Can one electron bind four equal nuclei as an irregular planar cluster? Bounding the critical charge with a few certificates

An electron moves around these fixed nuclei, whose positions in bohr are R times these (x, y, z):
  1: charge 1 at (−0.1, 0.6, 0)
  2: charge 1 at (−0.8, −0.2, 0)
  3: charge 1 at (0, −0.3, 0)
  4: charge 1 at (0.9, −0.1, 0)
E(R) is the ground-state energy. In atomic units, without the constant repulsion between the nuclei, H = −∇²/2 + V, where V is the sum over the nuclei of −(charge)/(distance from the nucleus). Write Δ for ∇².

The nuclei repel with an energy C/R, where C, the sum of their inverse distances at R = 1, is just over 5.776. If every nucleus has charge Z ≤ 2 instead, and all distances are divided by Z, the total energy is Z²(E(R) + ZC/R). An atom and bare nuclei far apart have −Z²/2. So the shape is bound only if
  ZC < −R(E(R) + 1/2).
Variational calculations with many Gaussians find the right side largest near R = 3.1, where E ≈ −1.6789 makes it 3.655 (computed). So the condition can be met up to about Z = 0.633. The task is to prove, without a basis set, that the right side is at most K = 3.8 for every R up to 10.

A few values of R are enough. With lengths in units of R, R²H is the kinetic energy plus R times a fixed potential, so R²E(R) is a minimum of linear functions of R. It is therefore concave, and lies above its chords. It is 0 at R = 0. The claim is that it lies above the parabola −R²/2 − KR. If a proved bound E ≥ e puts it above by a margin
  m = R²(1/2 + e) + KR,
call √(2m) that point's radius. The chord between two points R₁ < R₂ stays above the parabola if R₂ − R₁ is at most the sum of their radii, since the tangent from each point touches the parabola one radius away. So it is enough to cover the range from 0 to 10 with intervals of these radii, the last of them centred at 10 or beyond.

The local energy of φ = exp(−S) is
  W = Hφ/φ = V + ΔS/2 − |∇S|²/2.
For any state ψ, integration by parts gives ⟨ψ|H − W|ψ⟩ = ∫|∇ψ − ψ∇φ/φ|²/2 ≥ 0, so E ≥ inf W (Barta's inequality). Here S must be finite inside the region. It may have cusps, but no kink across a surface, which would add a delta function to W. “Proved” means that W ≥ the bound was verified for all configurations by interval arithmetic on boxes, with 1/r as a coordinate far away, and with each pole bounded through its coefficient. Proved bounds on E, and their radii, are rounded down.

Terms that are alike share a coefficient, and are written as sums:
  Σ is over all the nuclei
  Σ_A is over nucleus 1
  Σ_B is over nucleus 2
  Σ_C is over nucleus 3
  Σ_D is over nucleus 4
  Σ_L is over the pair (1, 3), 0.91R apart
  Σ_O is over the pair (1, 4), 1.2R apart
Inside a sum, a is the electron's distance from the first nucleus and b from the second. So |∇a| = 1 and Δa = 2/a, and c = ∇a·∇b is the cosine of the angle between the directions to the two nuclei. Also r² = x² + y² + z².

Each new term in S comes from a scan of simple ones, with constants sized from the charges and the variational calculation at that R. Every candidate in turn is added, with all the coefficients roughly optimized, and one is picked by how much of the gap to the computed E it closes, with a penalty for its length. The other candidates shown are sampled afterwards, favouring those that gain, but leaving out any that beat it or nearly tie.

Round 1. Try R = 1. There E ≈ −3.53 (computed), which would allow a radius of 1.2. With only the terms Σ_A(a), Σ_B(a), Σ_C(a) and Σ_D(a), S loses too much of the margin. Try about 80 candidates for another term, including these:
  term | best bound | radius
  ln(Σ(exp(−2a))) | −3.66 | 1.1
  ln(Σ_A(exp(−0.5a)) + Σ_B(exp(−0.5a)) + Σ_C(exp(−0.5a)) + 0.7 Σ_D(exp(−0.5a))) | −3.72 | 1.1
  ln(Σ(1/(2 + a))) | −4.03 | 0.73
Keep ln(Σ(exp(−2a))).
With S = 0.3 Σ_A(a) + 0.37 Σ_B(a) + 0.4 Σ_C(a) + 0.3 Σ_D(a) − 0.5 ln(Σ(exp(−2a))), E ≥ −3.7 is proved.
So m = 1²(1/2 − 3.7) + 3.8×1 ≈ 0.600, and the radius is at least 1.09, which reaches from 0 to 2.09. The intervals now reach R = 2.09.

Round 2. Step beyond the intervals by about the last radius, and try R = 3. There E ≈ −1.718 (computed), which would allow a radius of 0.94. The terms so far give at best −1.992 (computed), which loses too much of the margin. Try about 330 candidates for another term, including these:
  term | best bound | radius
  Σ_O((a − b)³) | −1.988 | none
  ln(Σ_A(exp(−0.8a)) + Σ_B(exp(−0.8a)) + Σ_C(exp(−0.8a)) + 0.7 Σ_D(exp(−0.8a))) | −1.799 | none
  ln(5 + r²) | −1.981 | none
  ln(Σ_A(exp(−0.8a)) + Σ_B(exp(−0.8a)) + 2 Σ_C(exp(−0.8a)) + Σ_D(exp(−0.8a))) | −1.770 | none
Keep ln(Σ_A(exp(−0.8a)) + Σ_B(exp(−0.8a)) + 2 Σ_C(exp(−0.8a)) + Σ_D(exp(−0.8a))). That is still too low, so try about 260 candidates for another term, including these:
  term | best bound | radius
  Σ_L(a/(a + b)) | −1.762 | 0.29
  √(5 + r²) | −1.757 | 0.42
  Σ_L(1/(a² + b²)) | −1.770 | none
Keep √(5 + r²). That is still too low, so try about 300 candidates for another term, including these:
  term | best bound | radius
  ln(2 Σ_A(exp(−0.5a)) + Σ_B(exp(−0.5a)) + Σ_C(exp(−0.5a)) + Σ_D(exp(−0.5a))) | −1.745 | 0.62
  ln(Σ_A(exp(−a)) + Σ_B(exp(−a)) + Σ_C(exp(−a)) + 0.5 Σ_D(exp(−a))) | −1.748 | 0.58
  y/√(5 + r²) | −1.755 | 0.46
  Σ_B(a²/(3 + a)) | −1.754 | 0.48
Keep ln(2 Σ_A(exp(−0.5a)) + Σ_B(exp(−0.5a)) + Σ_C(exp(−0.5a)) + Σ_D(exp(−0.5a))). That is still too low, so try about 270 candidates for another term, including these:
  term | best bound | radius
  Σ_L(ab/(a + b)) | −1.7420 | 0.67
  (x³ − 3xy²)/(5 + r²)² | −1.7381 | 0.72
  (x³ − 3xy²)/(5 + r²)³ | −1.7387 | 0.71
Keep (x³ − 3xy²)/(5 + r²)².
With S = −0.217 Σ_A(a) − 0.068 Σ_B(a) − 0.208 Σ_C(a) − 0.12 Σ_D(a) + 0.017 ln(Σ(exp(−2a))) − 1.48 ln(Σ_A(exp(−0.8a)) + Σ_B(exp(−0.8a)) + 2 Σ_C(exp(−0.8a)) + Σ_D(exp(−0.8a))) + 0.6√(5 + r²) − ln(2 Σ_A(exp(−0.5a)) + Σ_B(exp(−0.5a)) + Σ_C(exp(−0.5a)) + Σ_D(exp(−0.5a))) + 0.07(x³ − 3xy²)/(5 + r²)², E ≥ −1.741 is proved.
So m = 3²(1/2 − 1.741) + 3.8×3 ≈ 0.231, and the radius is at least 0.67, which reaches from 2.33 to 3.67. That leaves a hole between 2.09 and 2.33.

Round 3. Try R = 2.2, inside the hole. There E ≈ −2.133 (computed), which would allow a radius of 0.96.
With S = −0.28 Σ_A(a) − 0.12 Σ_B(a) − 0.3 Σ_C(a) − 0.17 Σ_D(a) + 0.01 ln(Σ(exp(−2a))) − 1.8 ln(Σ_A(exp(−0.8a)) + Σ_B(exp(−0.8a)) + 2 Σ_C(exp(−0.8a)) + Σ_D(exp(−0.8a))) + 0.7√(5 + r²) − 1.4 ln(2 Σ_A(exp(−0.5a)) + Σ_B(exp(−0.5a)) + Σ_C(exp(−0.5a)) + Σ_D(exp(−0.5a))) + 0.05(x³ − 3xy²)/(5 + r²)², E ≥ −2.173 is proved.
So m = 2.2²(1/2 − 2.173) + 3.8×2.2 ≈ 0.263, and the radius is at least 0.72, which reaches from 1.48 to 2.92. The intervals now reach R = 3.67.

Round 4. Step beyond the intervals by about the last radius, and try R = 4.3. There E ≈ −1.338 (computed), which would allow a radius of 1.3. The terms so far give at best −1.371 (computed), which loses too much of the margin. Try about 270 candidates for another term, including these:
  term | best bound | radius
  ln(Σ(a)) | −1.362 | 0.90
  Σ_L(ab/(1 + a + b)) | −1.360 | 0.94
  Σ_D(a²/(5 + a)) | −1.370 | 0.71
Keep Σ_L(ab/(1 + a + b)).
With S = −0.287 Σ_A(a) + 0.014 Σ_B(a) − 0.339 Σ_C(a) − 0.04 Σ_D(a) + 0.02 ln(Σ(exp(−2a))) − 1.14 ln(Σ_A(exp(−0.8a)) + Σ_B(exp(−0.8a)) + 2 Σ_C(exp(−0.8a)) + Σ_D(exp(−0.8a))) + 0.6√(5 + r²) − 0.7 ln(2 Σ_A(exp(−0.5a)) + Σ_B(exp(−0.5a)) + Σ_C(exp(−0.5a)) + Σ_D(exp(−0.5a))) + 0.05(x³ − 3xy²)/(5 + r²)² + 0.4 Σ_L(ab/(1 + a + b)), E ≥ −1.363 is proved.
So m = 4.3²(1/2 − 1.363) + 3.8×4.3 ≈ 0.383, and the radius is at least 0.87, which reaches from 3.43 to 5.17. The intervals now reach R = 5.17.

Round 5. Step beyond the intervals by about the last radius, and try R = 6. There E ≈ −1.083 (computed), which would allow a radius of 1.9.
With S = −0.15 Σ_A(a) + 0.03 Σ_B(a) − 0.13 Σ_C(a) + 0.002 Σ_D(a) − 0.003 ln(Σ(exp(−2a))) − 0.93 ln(Σ_A(exp(−0.8a)) + Σ_B(exp(−0.8a)) + 2 Σ_C(exp(−0.8a)) + Σ_D(exp(−0.8a))) + 0.25√(5 + r²) − 0.6 ln(2 Σ_A(exp(−0.5a)) + Σ_B(exp(−0.5a)) + Σ_C(exp(−0.5a)) + Σ_D(exp(−0.5a))) + 0.04(x³ − 3xy²)/(5 + r²)² + 0.2 Σ_L(ab/(1 + a + b)), E ≥ −1.114 is proved.
So m = 6²(1/2 − 1.114) + 3.8×6 ≈ 0.696, and the radius is at least 1.17, which reaches from 4.83 to 7.17. The intervals now reach R = 7.17.

Round 6. Step beyond the intervals by about the last radius, and try R = 8. There E ≈ −0.931 (computed), which would allow a radius of 2.4.
With S = 0.009 Σ_A(a) + 0.018 Σ_B(a) + 0.04 Σ_C(a) + 0.01 Σ_D(a) − 0.02 ln(Σ(exp(−2a))) − 0.9 ln(Σ_A(exp(−0.8a)) + Σ_B(exp(−0.8a)) + 2 Σ_C(exp(−0.8a)) + Σ_D(exp(−0.8a))) + 0.009√(5 + r²) − 0.5 ln(2 Σ_A(exp(−0.5a)) + Σ_B(exp(−0.5a)) + Σ_C(exp(−0.5a)) + Σ_D(exp(−0.5a))) − 0.007 Σ_L(ab/(1 + a + b)), E ≥ −0.949 is proved.
So m = 8²(1/2 − 0.949) + 3.8×8 ≈ 1.66, and the radius is at least 1.82, which reaches from 6.18 to 9.82. The intervals now reach R = 9.82.

Round 7. The end of the range needs a certificate of its own, so try R = 10. There E ≈ −0.844 (computed), which would allow a radius of 2.7.
With S = 0.023 Σ_A(a) + 0.007 Σ_B(a) + 0.04 Σ_C(a) + 0.005 Σ_D(a) − 0.04 ln(Σ(exp(−2a))) − 0.8 ln(Σ_A(exp(−0.8a)) + Σ_B(exp(−0.8a)) + 2 Σ_C(exp(−0.8a)) + Σ_D(exp(−0.8a))) − 0.01√(5 + r²) − 0.6 ln(2 Σ_A(exp(−0.5a)) + Σ_B(exp(−0.5a)) + Σ_C(exp(−0.5a)) + Σ_D(exp(−0.5a))) − 0.04 Σ_L(ab/(1 + a + b)), E ≥ −0.854 is proved.
So m = 10²(1/2 − 0.854) + 3.8×10 ≈ 2.60, and the radius is at least 2.28, which reaches from 7.72 to 12.28. The intervals now reach R = 12.28.

These 7 certificates prove E(R) ≥ −1/2 − 3.8/R for all R ≤ 10. So at none of those sizes can one electron bind this shape if 0.658 ≤ Z ≤ 2, where the lower end is just over K/C. In particular, H₄³⁺ is not bound in this shape at any of these sizes.